Closing an energy window from both sides: 8 electrons in 6 orbitals of the anion [NH-]N=S with its N1–N2–S angle at 180°

The anion HN₂S⁻ (SMILES [NH-]N=S, with its heavy atoms numbered from the left), with its N1–N2–S angle set to 180°. Bond lengths in Å: N1–N2 1.24; N2–S 1.65. We keep 8 electrons in 6 localized RHF/6-31G orbitals, and freeze the other 24. Filled in the mean field: 1 = σ(N2–S), 2 = s(S), 3 = π(N1–N2), 4 = p(S). Empty: 5 = π*(N1–N2), 6 = σ*(N2–S).

H = Σ h_pq E_pq + ½ Σ (pq|rs)(E_pq E_rs − δ_qr E_ps), where E_pq = a_p†a_q + b_p†b_q, and a and b annihilate up and down electrons. Our bounds are for this finite model, defined by these rounded integrals, with h_pq = h_qp, (pq|rs) = (qp|rs) = (rs|pq) and all others zero. Repulsion integrals under 8 were replaced by their mean field. All energies are in millihartree.
h11 = −3605, h22 = −2940, h33 = −2403, h44 = −2544, h55 = −2364, h66 = −2565, h12 = −224, h16 = −118, h26 = 228, h34 = −160, h35 = 419, h45 = 26
(11|11) = 711, (11|22) = 344, (11|33) = 392, (11|44) = 371, (11|55) = 492, (11|66) = 542, (22|22) = 535, (22|33) = 196, (22|44) = 439, (22|55) = 247, (22|66) = 430, (33|33) = 521, (33|44) = 232, (33|55) = 507, (33|66) = 302, (44|44) = 427, (44|55) = 280, (44|66) = 400, (55|55) = 550, (55|66) = 381, (66|66) = 510
(12|12) = 15, (13|13) = 28, (14|14) = 21, (15|15) = 52, (16|16) = 123, (24|24) = 87, (25|25) = 11, (26|26) = 67, (34|34) = 12, (35|35) = 158, (36|36) = 8, (45|45) = 41, (46|46) = 23, (56|56) = 21
(11|12) = 25, (11|16) = 133, (11|26) = −83, (11|34) = 49, (11|35) = −149, (11|45) = −44, (22|16) = −69, (22|26) = 28, (22|35) = −46, (22|45) = 70, (33|16) = 85, (33|26) = −39, (33|35) = 35, (33|45) = −80, (44|12) = 15, (44|16) = −38, (44|26) = −21, (44|34) = 11, (44|35) = −51, (44|45) = 49, (55|16) = 116, (55|26) = −47, (55|34) = 17, (55|35) = −38, (55|45) = −77, (66|12) = 16, (66|16) = 34, (66|26) = −39, (66|34) = 28, (66|35) = −100, (66|45) = 8
(12|16) = −11, (12|26) = −28, (13|14) = 18, (13|15) = −38, (13|24) = 8, (13|36) = 12, (13|56) = −22, (14|15) = −22, (14|24) = 16, (14|46) = −14, (14|56) = −16, (15|36) = −17, (15|56) = 30, (16|26) = −14, (16|34) = 17, (16|35) = −51, (16|45) = −48, (24|25) = 30, (24|46) = −18, (26|34) = −9, (26|35) = 16, (26|45) = 13, (34|35) = −41, (36|56) = −11

We want a narrow window on the energy E of the lowest singlet. Is the lower bound or the trial state more at fault? The variational 2-RDM (two-electron reduced density matrix) lower bound, or bootstrap, is a semidefinite program. Its unknowns are the one- and two-body moments (expectation values), and it minimizes ⟨H⟩ under conditions that the true state meets. The moments that it finds, the minimizer, need not be those of any state. They can be taken real, and averaged over spin rotations and the changes of orbitals' signs that leave H unchanged. We start with the sum rules ⟨N⟩ = 8, ⟨E_pq N⟩ = 8⟨E_pq⟩ and ⟨S²⟩ = 0, and with ⟨O†O⟩ ≥ 0 for every O that removes two electrons (the P condition), adds two (Q) or moves one (G). At each step we try further conditions, going on to larger ones, up to a limit, if none gains much. We shortlist them by their results, and from that list keep the cheapest that gains at least half as much as the best. We then try some larger trial states, and take the smallest that would gain more than that condition did. As if full CI were out of reach, we allow at most 89 coefficients.

For orbital 1, say, α1 = a1†a1, β1 = b1†b1, α1′ = 1 − α1, n1 = E11, m1 = 2 − n1, S1 is its spin, and z1, s1 and d1 project on zero, single and double occupation. A configuration lists the number of electrons in each orbital. The upper bound comes from a cheap configuration-interaction (CI) trial state, here CI in the configurations 222200, 220220, 022202 and 122111, at −13264.533. Its main configurations, with their weights rounded down, are 222200 95.6%, 220220 3.5%, 122111 0.46%, 022202 0.34%. We start from the minimizer's likeliest configuration, and add others, now and later, in order of their gains in perturbation theory. Numbers are computed in floating point unless they are called proved. Proved bounds are rounded outwards. Unproved energies and gains can be off by 1 in their last digit, as we round them so that they add up. Working uses the printed numbers, an expectation value given without working uses the unrounded moments, and a 0 may be a small number rounded.

Step 1. P, Q and G give −13282.038, which leaves a gap of 17.505. We show a few of the moments, rounded, in units of 10⁻⁴. We mostly pick ones that differ a lot from the trial state's, or that a test below depends on.
moment | meaning | trial state | minimizer
n5 | electrons in π*(N1–N2) | 757 | 963
n6 | electrons in σ*(N2–S) | 115 | 288
z1 | σ(N2–S) empty | 35 | 68
z4 | p(S) empty | 0 | 29
m3n5 | holes in π(N1–N2) times electrons in π*(N1–N2) | 1422 | 1607
E51² | a pair from σ(N2–S) to π*(N1–N2) | 0 | −765
E61E53 | electrons from σ(N2–S) to σ*(N2–S) and from π(N1–N2) to π*(N1–N2) | 0 | 923
Against the trial state, the minimizer changes the terms of H that move no electrons by +22.97. Among the others, it saves most on moving two electrons from σ(N2–S) and π(N1–N2) to π*(N1–N2) and σ*(N2–S) (−10.53), then a pair from s(S) to σ*(N2–S) (−5.64), then a pair from σ(N2–S) to π*(N1–N2) (−3.98).
With K = n5 + n6 electrons excited, ⟨K(K − 1)⟩/⟨K⟩ would be 1 for double excitations alone. It is 1.00 in the trial state and 1.23 in the minimizer, whose excitations come in larger bunches.

Erdahl's T1 condition is ⟨O†O + OO†⟩ ≥ 0 for any sum O of products of three annihilators. The three-body terms cancel. T2 is like T1, but for products of a creator followed by two annihilators. The negative eigenvalues of the whole T1 matrix, over spin orbitals, add up to −304 in those units, with most weight on products of the orbitals 166 (17%), 355 (16%), 356 (7%) and 116 (7%). Those of T2 add up to −2710, led by 3†16 (6%), 1†35 (5%), 6†35 (5%) and 5†16 (4%).

To find the numbered tests, we scan thousands of simple inequalities at the minimizer, and pick a few that it breaks, favouring short ones with a large estimated gain.

(1) An odd number of electrons in π(N1–N2) and π*(N1–N2) leaves a net spin. With Y = m3 − n5 + 1 and T = S3 + 2 S4 + S5, Y + 2Tz is odd, so its square is at least 1, and averaging over rotations gives 3Y² + 4T² ≥ 3.
⟨Y²⟩ = ⟨1 + 3 m3 − n5 + 2 z3 + 2 d5 − 2 m3n5⟩ = 10000 + 3(817) − 963 + 2(376) + 2(415) − 2(1607) = 9856
⟨T²⟩ = ⟨¾ s3 + 3 s4 + ¾ s5 + 4 S3·S4 + 2 S3·S5 + 4 S4·S5⟩ = ¾(65) + 3(95) + ¾(134) + 4(−11) + 2(−21) + 4(−69) ≈ 72
⟨3Y² + 4T² − 3⟩ = 3(9856) + 4(72) − 30000 = −144, which is impossible. The trial state gives 1.7.

(2) This tests the amplitude for moving two electrons from σ(N2–S) and π(N1–N2) to π*(N1–N2) and σ*(N2–S) with the T2 operators u = b1†a1a6, v = b1†a3a5 and w = b5†a1a3, writing (u,v) for ⟨u†v + vu†⟩.
(u,u) = ⟨α1β1′α6 + α1′β1α6′⟩ = ⟨½ m1 − z1 + ⅔ S1·S6⟩ = ½(222) − 68 + ⅔(−56) ≈ 5.7
(v,v) = ⟨β1′α3α5 + β1α3′α5′⟩ = ⟨½ m3 − ¼ m1m3 + ¼ m1n5 − ¼ m3n5 + ⅓ S1·S3 + ⅓ S1·S5 + ⅓ S3·S5⟩ = ½(817) − ¼(112) + ¼(213) − ¼(1607) + ⅓(−19) + ⅓(13) + ⅓(−21) = 23
(w,w) = ⟨α1α3β5′ + α1′α3′β5⟩ = ⟨1 − ½ m1 − ½ m3 − ½ n5 + ¼ m1m3 + ¼ m1n5 + ¼ m3n5 + ⅓ S1·S3 + ⅓ S1·S5 + ⅓ S3·S5⟩ = 10000 − ½(222) − ½(817) − ½(963) + ¼(112) + ¼(213) + ¼(1607) + ⅓(−19) + ⅓(13) + ⅓(−21) = 9473
(u,v) = ⟨a1†a6†a5a3⟩ = ⟨⅙ E13E65 − ⅙ E63E15⟩ = ⅙(20) − ⅙(19) ≈ 0.2
(u,w) = ⟨−a6†b5†b1a3⟩ = ⟨−⅓ E51E63 − ⅙ E61E53⟩ = −⅓(329) − ⅙(923) = −263.5
(v,w) = ⟨a5†b5†b1a1⟩ = ⟨½ E51²⟩ = ½(−765) = −382.5
For O = 19u + 11v + w, (O,O) = 361(5.7) + 121(23) + 9473 + 418(0.2) + 38(−263.5) + 22(−382.5) ≈ −4031, which is impossible. The trial state gives 11080.

T2′ extends T2 by letting each of its two squares add its own single annihilators, on any of the same orbitals, to O. Braces limit O to some orbitals. Three sets in braces give the orbitals for each of O's three factors. We can ask that a few orbitals have a positive reduced density matrix, with only the electron numbers and spins that the other orbitals can complete. Its higher moments are new unknowns, shared with any other condition on those orbitals.
A condition's cost is its number of Lagrange multipliers: one for an equation or inequality, and r(r + 1)/2 for each spin block with r rows, which makes 2034 for P, Q and G. Its least eigenvalue is that of its matrix at the current minimizer, in the moments' units, with a row for each distinct product of operators. Its gain is the rise in the bound when we add it and solve again. A density matrix has a row for each allowed state. Higher moments are chosen to make the least eigenvalue as large as possible, even where kept conditions share them.
To search for good orbitals for a type of condition, we estimate the gains of many choices, solve with up to three of the most promising, and list the best. Other candidates may just take the orbitals of a numbered test. In all we solve with 12 conditions, and list 6.
condition | cost | least eigenvalue | gain
density matrix of {3,4,5} | 91 | −1.3 | 0.250
T1 on {1,5}{3,5,6}{3,5,6} | 130 | −20 | 0.200
T1 on {1,3,4,5} | 220 | −20 | 0.415
T2 on {1,5}†{1,3}{3,5,6} | 308 | −9.5 | 0.293
T2 on {1,3,6}†{1,3}{5,6} | 378 | −18 | 0.576
T2′ on {1,3,4,5}†{1}{5,6} | 387 | −15 | 0.377
We keep T1 on {1,3,4,5}, and the gap falls to 17.090.

We can also lower the upper bound. The trial state has 5 coefficients, one for each spin-adapted configuration, and we try some with more.
trial state | coefficients | fall in energy
the same CI with 121211, 202202, 022220 and 222020 added | 10 | 8.070
the same CI with 121211, 202202, 022220, 222020, 212111, 112202, 222002 and 221210 added | 15 | 10.697
CI with no singly occupied orbital (DOCI) | 15 | −0.343
CISDT (up to three electrons moved from 222200) | 85 | 13.269
We move to the same CI with 121211, 202202, 022220 and 222020 added, at −13272.603, and the gap falls to 9.020.

Step 2. The unit is now 10⁻⁵.
moment | meaning | trial state | minimizer
d5 | π*(N1–N2) doubly occupied | 3493 | 4216
n5 | electrons in π*(N1–N2) | 7660 | 9528
n6 | electrons in σ*(N2–S) | 1603 | 2828
S4·S5 | spin correlation of p(S) and π*(N1–N2) | −306 | −598
E61² | a pair from σ(N2–S) to σ*(N2–S) | −11150 | −14386
⟨K(K − 1)⟩/⟨K⟩ is 1.22, against 1.00 in the trial state.

The negative eigenvalues of T1 add up to −2402, led by 156 (17%), 166 (15%), 356 (13%) and 135 (8%). Those of T2 add up to −23811, led by 3†16 (5%), 1†35 (4%), 4†16 (4%) and 6†35 (3%).

(3) This tests the amplitude for moving two electrons from σ(N2–S) and π*(N1–N2) to π(N1–N2) and σ*(N2–S) with the T2 operators u = b5†a3a5, v = b4†a3a4 and w = b6†a1a5.
(u,u) = ⟨α3α5β5′ + α3′α5′β5⟩ = ⟨½ n5 − d5 + ⅔ S3·S5⟩ = 396
(v,v) = ⟨α3α4β4′ + α3′α4′β4⟩ = ⟨½ m4 − z4 + ⅔ S3·S4⟩ = 368
(w,w) = ⟨α1α5β6′ + α1′α5′β6⟩ = ⟨½ n5 − ¼ m1n5 + ¼ m1n6 − ¼ n5n6 + ⅓ S1·S5 + ⅓ S1·S6 + ⅓ S5·S6⟩ = 4315
(u,v) = ⟨−a4†b5†b4a5⟩ = ⟨⅔ S4·S5⟩ = −399
(u,w) = ⟨−a3†b6†b5a1⟩ = ⟨−⅓ E31E65 − ⅙ E61E35⟩ = −657
(v,w) = 0
For O = 8u + 7v + w, (O,O) = 64(396) + 49(368) + 4315 + 112(−399) + 16(−657) + 14(0) = −7509, which is impossible. The trial state gives 1340.

(4) An odd number of electrons in π(N1–N2) leaves a net spin. With Y = m3 − 1 and T = S3 + 2 S4 + 2 S5, Y + 2Tz is odd, so 3Y² + 4T² ≥ 3.
⟨Y²⟩ = ⟨1 − m3 + 2 z3⟩ = 100000 − 8127 + 2(3739) = 99351
⟨T²⟩ = ⟨¾ s3 + 3 s4 + 3 s5 + 4 S3·S4 + 4 S3·S5 + 8 S4·S5⟩ = ¾(649) + 3(932) + 3(1097) + 4(−147) + 4(−228) + 8(−598) ≈ 290
⟨3Y² + 4T² − 3⟩ = 3(99351) + 4(290) − 300000 = −787, which is impossible. The trial state gives 1818.

We solve with 15 conditions, and list 8.
condition | cost | least eigenvalue | gain
(4) for every choice of orbitals | 60 | – | 0.023
density matrix of {3,4,5} | 91 | −5.5 | 0.069
T2 on {1,3,6}†{1,3}{5,6} | 378 | −122 | 0.391
T2 on {4,5,6}†{1,3}{4,5} | 378 | −68 | 0.197
T2 on {1,3,4,5}†{1,3}{5,6} | 664 | −190 | 0.796
T2′ on {1,3,4}†{1,3}{5,6} | 673 | −201 | 0.700
T1 on {1,3,4,5,6} | 875 | −206 | 0.619
T1 on {1,6}{1,2,3,4}{1,4,5,6} | 885 | −184 | 0.460
We keep T2 on {1,3,4,5}†{1,3}{5,6}, and the gap falls to 8.224.

trial state | coefficients | fall in energy
CISD (up to two electrons moved from 222200) | 45 | 4.212
multireference CISD (up to two electrons moved from 222200 or 220220) | 66 | 5.493
CI with at most two singly occupied orbitals | 75 | −5.783
CISDT (up to three electrons moved from 222200) | 85 | 5.199
We move to CISD (up to two electrons moved from 222200), at −13276.815, and the gap falls to 4.012.

Step 3. The unit is now 10⁻⁴.
moment | meaning | trial state | minimizer
d6 | σ*(N2–S) doubly occupied | 61 | 87
n5 | electrons in π*(N1–N2) | 833 | 955
n5n6 | electrons in π*(N1–N2) times electrons in σ*(N2–S) | 88 | 234
E53² | a pair from π(N1–N2) to π*(N1–N2) | −3600 | −3751
E61E26 | electrons from σ(N2–S) to σ*(N2–S) and from σ*(N2–S) to s(S) | −82 | −114
Against the trial state, the minimizer changes the terms of H that move no electrons by +9.97. Among the others, it saves most on moving a pair from π(N1–N2) to π*(N1–N2) (−2.39), then a pair from σ(N2–S) to σ*(N2–S) (−2.31), then an electron from σ(N2–S) to σ*(N2–S) (−1.68).
⟨K(K − 1)⟩/⟨K⟩ is 1.21, against 0.98 in the trial state.

The negative eigenvalues of T1 add up to −183, led by 356 (15%), 166 (12%), 135 (8%) and 355 (7%). Those of T2 add up to −1843, led by 6†35 (4%), 1†35 (3%), 5†36 (3%) and 5†16 (3%).

(5) This tests the amplitude for moving two electrons from σ(N2–S) and π*(N1–N2) to π(N1–N2) and σ*(N2–S) with the T2 operators u = b6†a1a6, v = b6†a2a6 and w = b5†a3a6.
(u,u) = ⟨α1α6β6′ + α1′α6′β6⟩ = ⟨½ n6 − d6 + ⅔ S1·S6⟩ = 12
(v,v) = ⟨α2α6β6′ + α2′α6′β6⟩ = ⟨½ n6 − d6 + ⅔ S2·S6⟩ = 43
(w,w) = ⟨α3β5′α6 + α3′β5α6′⟩ = ⟨½ n6 + ¼ m3n5 − ¼ m3n6 − ¼ n5n6 + ⅓ S3·S5 + ⅓ S3·S6 + ⅓ S5·S6⟩ = 434
(u,v) = ⟨a2†a1α6 − a2†a1β6⟩ = ⟨−⅙ E21n6 − ⅓ E61E26⟩ = 16
(u,w) = ⟨−a3†b6†b5a1⟩ = ⟨−⅓ E31E65 − ⅙ E61E35⟩ = −63
(v,w) = ⟨−a3†b6†b5a2⟩ = ⟨−⅓ E32E65 − ⅙ E62E35⟩ = 16
For O = 6u − 2v + w, (O,O) = 36(12) + 4(43) + 434 − 24(16) + 12(−63) − 4(16) = −166, which is impossible. The trial state gives 137. Mixing in 166/303 ≈ 55% of the trial state would repair it, so alone it can close at most that much of the gap.

We solve with 16 conditions, and list 9. From a long list like this one we also drop some at random, but never the best of all.
condition | cost | least eigenvalue | gain
(5) alone | 1 | – | 0.020
(5) with any coefficients | 6 | −4.5 | 0.021
T1 on {1,2,4,6} | 220 | −3.1 | 0.012
T2 on {1,2,6} | 423 | −1.9 | 0.024
density matrix of {1,3,5,6} | 507 | −1.4 | 0.936
T2′ on {1,3,4}†{1,3}{5,6} | 673 | 0.02 | 0.000
T1 on {1,6}{1,4,5,6}{2,3,4,5,6} | 1008 | −11 | 0.177
all of T1 | 2695 | −20 | 0.712
T2′ on {1,3,4,5,6}†{5,6}{2,4,5,6} | 2953 | −6.2 | 0.443
The last addition has cut the gain of T2′ on {1,3,4}†{1,3}{5,6} from 0.700 to 0.000. We keep the density matrix of {1,3,5,6}, and the gap falls to 3.076.

trial state | coefficients | fall in energy
the same CI with 020222, 121121 and 122021 added | 49 | 1.076
the same CI with 020222, 121121, 122021, 200222, 021212, 120221, 022022 and 110222 added | 54 | 1.590
multireference CISD (up to two electrons moved from 222200 or 220220) | 66 | 1.281
CISDT (up to three electrons moved from 222200) | 85 | 0.987
We move to the same CI with 020222, 121121 and 122021 added, at −13277.891, and the gap falls to 2.000.

Step 4.
moment | meaning | trial state | minimizer
n5 | electrons in π*(N1–N2) | 882 | 938
n6 | electrons in σ*(N2–S) | 226 | 257
z4 | p(S) empty | 18 | 24
S4·S5 | spin correlation of p(S) and π*(N1–N2) | −44 | −56
E61² | a pair from σ(N2–S) to σ*(N2–S) | −1241 | −1316

The negative eigenvalues of T1 add up to −79, led by 456 (16%), 355 (16%), 156 (12%) and 455 (11%). Those of T2 add up to −777, led by 1†45 (5%), 4†45 (3%), 5†16 (3%) and 6†56 (3%).

(6) This tests the amplitude for moving an electron from π(N1–N2) to p(S) with the T2 operators u = b4†a4a5, v = b3†a4a5 and w = b4†a3a4.
(u,u) = ⟨α4β4′α5 + α4′β4α5′⟩ = ⟨½ m4 − z4 + ⅔ S4·S5⟩ = ½(128) − 24 + ⅔(−56) ≈ 2.7
(v,v) = ⟨β3′α4α5 + β3α4′α5′⟩ = ⟨½ m4 − ¼ m3m4 + ¼ m3n5 − ¼ m4n5 + ⅓ S3·S4 + ⅓ S3·S5 + ⅓ S4·S5⟩ = ½(128) − ¼(18) + ¼(1543) − ¼(176) + ⅓(−10) + ⅓(−26) + ⅓(−56) ≈ 371
(w,w) = ⟨α3α4β4′ + α3′α4′β4⟩ = ⟨½ m4 − z4 + ⅔ S3·S4⟩ = ½(128) − 24 + ⅔(−10) ≈ 33
(u,v) = ⟨b4†b3α4′ − b4†b3α5⟩ = ⟨½ m4E43 − ⅓ E43n5 − ⅙ E53E45⟩ = ½(20) − ⅓(181) − ⅙(−24) ≈ −46
(u,w) = ⟨a5†a3α4′ − a5†a3β4′⟩ = ⟨−⅙ E53m4 + ⅓ E54E43⟩ = −⅙(−13) + ⅓(19) = 8.5
(v,w) = ⟨a5†b4†b3a3⟩ = ⟨½ E43E53⟩ = ½(−62) = −31
For O = 8u + v − w, (O,O) = 64(2.7) + 371 + 33 + 16(−46) − 16(8.5) − 2(−31) ≈ −233, which is impossible. The trial state gives 37.

Doublet or quartet limits O to that spin.
We solve with 13 conditions, and list 9.
condition | cost | least eigenvalue | gain
(6) alone | 1 | – | 0.040
(6) for every choice of orbitals | 120 | – | 0.040
quartet T1 | 210 | 1.5 | 0.000
all of T1 | 2695 | −12 | 0.335
T2′ on {1,3,4,5}†{1,3,4}{1,5,6} | 3609 | −9.8 | 0.135
quartet T2 | 4095 | −12 | 0.678
T2 on {1,3,4,5,6} | 9150 | −13 | 0.338
T2′ on {1,3,4,5,6} | 10455 | −18 | 0.414
all of T2′ | 30201 | −26 | 1.178
We keep quartet T2, and the gap falls to 1.322.

trial state | coefficients | fall in energy
the same CI with 200222, 120221 and 021212 added | 52 | 0.364
the same CI with 200222, 120221, 021212, 110222, 212021, 022022, 211121 and 220022 added | 58 | 0.643
multireference CISD (up to two electrons moved from 222200 or 220220) | 66 | 0.205
The condition gained more, so the trial state stays.

We stop here, at our limit of four steps.

These four additions cost 5486. Leaving out each addition in turn would lose 0.008, 0.000, 0.054 and 0.678. So T2 on {1,3,4,5}†{1,3}{5,6} could now be dropped. For comparison, with the last trial state, P, Q and G would leave 2.374 with all of T1 at a cost of 2695, or 0.822 with all of T2′ at a cost of 30201.

For the conditions that we kept, the Lagrange multipliers write H as a constant plus terms with nonnegative expectation values (a sum-of-squares certificate, too long to print). Rounding them and the trial state, checking in exact arithmetic and rounding the result outwards proves −13279.213 ≤ E ≤ −13277.891.
Evaluating the certificate in the trial state shows where the remaining gap is, rounded so as to add up: 0.038 in P, 0.170 in Q, 0.668 in G, 0.014 in T1 on {1,3,4,5}, 0.119 in the density matrix of {1,3,5,6} and 0.313 in quartet T2. The other condition has under 0.001. Full CI, which is affordable here, gives −13278.658, so 0.767 of the gap is the trial state's own error.